Bounds on the pair-binding energy of a ring of 10 sites in the attractive Hubbard model

The 10 sites have one orbital each, and the 10 bonds are 1–2–…–10 and 1–10. The Hamiltonian is H = −t Σ hᵢⱼ + U Σ nᵢ↑nᵢ↓, where hᵢⱼ = Σσ (c†ᵢσ cⱼσ + h.c.) hops along a bond. Here t = 1 and U = −6, so energies are in units of t.

E(N) is the lowest energy of this finite lattice model with N electrons and any spin. We bound Δ = E(10) + E(8) − 2E(9).

Bounds are rounded outwards (lower ones down, upper ones up). Differences and percentages come from the printed numbers.

The one-electron levels are ±2, ±1.618 (twice) and ±0.618 (twice), so nine free electrons leave an open shell, with three in the two orbitals at −0.618.

energy | N = 8 | N = 9 | N = 10 | second difference
free electrons | −11.708 | −12.326 | −12.944 | 0.000
least interaction energy | −24 | −24 | −30 | −6
best determinant found (upper bounds) | −26.647 | −28.068 | −33.240 | −3.751
Lanczos vector (upper bounds) | −27.993 | −29.585 | −34.254 | −3.077

The Lanczos vectors have spins 0, 1/2 and 0. To prove Δ < 0, a lower bound on E(9) must exceed the mean of its neighbours' upper bounds, −31.1235. For each N we minimize ⟨H⟩ over moments for which ⟨A†B⟩ is a positive semidefinite matrix and ⟨A†(Σnᵢ − N)⟩ = 0, averaging over the 20 permutations of the sites that preserve H, and verify the dual solution in interval arithmetic. For N = 9 every multiplet has a member with total Sᶻ = ½, so that is fixed too. Rung 0 draws A and B from 1, cᵢσ, nᵢ, nᵢ↑nᵢ↓, cᵢ↑cᵢ↓ and the spins Sᵢ, and each later rung adds a family, all together with adjoints, spin-rotated images and i ↔ j.

rung | added | most moments | seconds | E(8) ≥ | E(9) ≥ | E(10) ≥ | Δ ≥ | Δ ≤
0 | – | 53 | 0.09 | −35.709 | −36.327 | −42.945 | −19.484 | 10.407
1 | nᵢ↓cᵢ↑ on the 10 sites | 73 | 0.1 | −28.876 | −31.108 | −35.315 | −5.021 | −0.031
2 | c†ⱼ↓cᵢ↑cᵢ↓ on the 10 bonds | 132 | 0.2 | −28.773 | −30.842 | −35.176 | −4.779 | −0.563
3 | nᵢcⱼ↑ on the 10 bonds | 219 | 0.3 | −28.331 | −30.398 | −34.669 | −3.830 | −1.451
4 | c†c and cc on all 45 pairs (the D, Q and G conditions) | 610 | 2.8 | −28.284 | −30.301 | −34.608 | −3.722 | −1.645
5 | c†ₖ↓cᵢ↑cᵢ↓ on the 10 pairs i, k two bonds apart | 704 | 3.1 | −28.219 | −30.229 | −34.577 | −3.626 | −1.789
6 | nᵢcₖ↑ on the 10 pairs i, k two bonds apart | 823 | 3.6 | −28.189 | −30.166 | −34.544 | −3.563 | −1.915
7 | Sᶻᵢcⱼ↑ + S⁻ᵢcⱼ↓ on the 10 bonds | 977 | 4.6 | −28.149 | −30.045 | −34.491 | −3.470 | −2.157
8 | the spin-½ parts of c†cc, one factor per site, on the 10 connected triples | 1566 | 15 | −28.109 | −29.951 | −34.424 | −3.363 | −2.345

Rung 1 is the first to prove Δ < 0, so no chemical potential makes N = 9 the ground state. Moving one electron between two separate copies that hold 9 each lowers their total energy by 2.345 to 3.363. Rung 4 shows that the determinants' −3.751 is too low. The last brackets on the three energies are 0.116, 0.366 and 0.170 wide, which makes that on Δ 1.018 wide, or 33% of the trial states' |Δ|.

Rung 8 gives these bounds when it is told less about the sector. With only the mean number fixed, it admits an equal mixture of 8 and 10 electrons, so no list of operators could prove Δ < 0.

rung 8 with | E(8) ≥ | E(9) ≥ | E(10) ≥ | Δ ≥ | Δ ≤
no condition on Sᶻ | −28.109 | −31.325 | −34.424 | −3.363 | 0.403
only ⟨Σnᵢ⟩ = N | −28.109 | −31.325 | −34.424 | −3.363 | 0.403

These are some of the last rung's uncertified moments, with the symmetry-averaged trial states' in brackets.

moment | N = 8 | N = 9 | N = 10
⟨n₁⟩ | 0.800 (0.800) | 0.900 (0.900) | 1.000 (1.000)
Σ⟨nᵢ↑nᵢ↓⟩ | 3.444 (3.449) | 3.541 (3.512) | 4.401 (4.407)

Around other electron numbers, rung 8 gives:

N | E(N) ≥ | E(N) ≤ | Δ ≥ | trial Δ | Δ ≤
5 | −16.408 | −16.247 | – | – | –
6 | −21.397 | −21.324 | 2.859 | 3.348 | 3.494
7 | −23.381 | −23.053 | −3.400 | −3.211 | −2.555
8 | −28.109 | −27.993 | 2.654 | 3.348 | 3.580
9 | −29.951 | −29.585 | −3.363 | −3.077 | −2.345
10 | −34.424 | −34.254 | 2.606 | 3.338 | 3.678
11 | −35.951 | −35.585 | −3.363 | −3.077 | −2.345
12 | −40.109 | −39.993 | 2.654 | 3.348 | 3.580
13 | −41.381 | −41.053 | – | – | –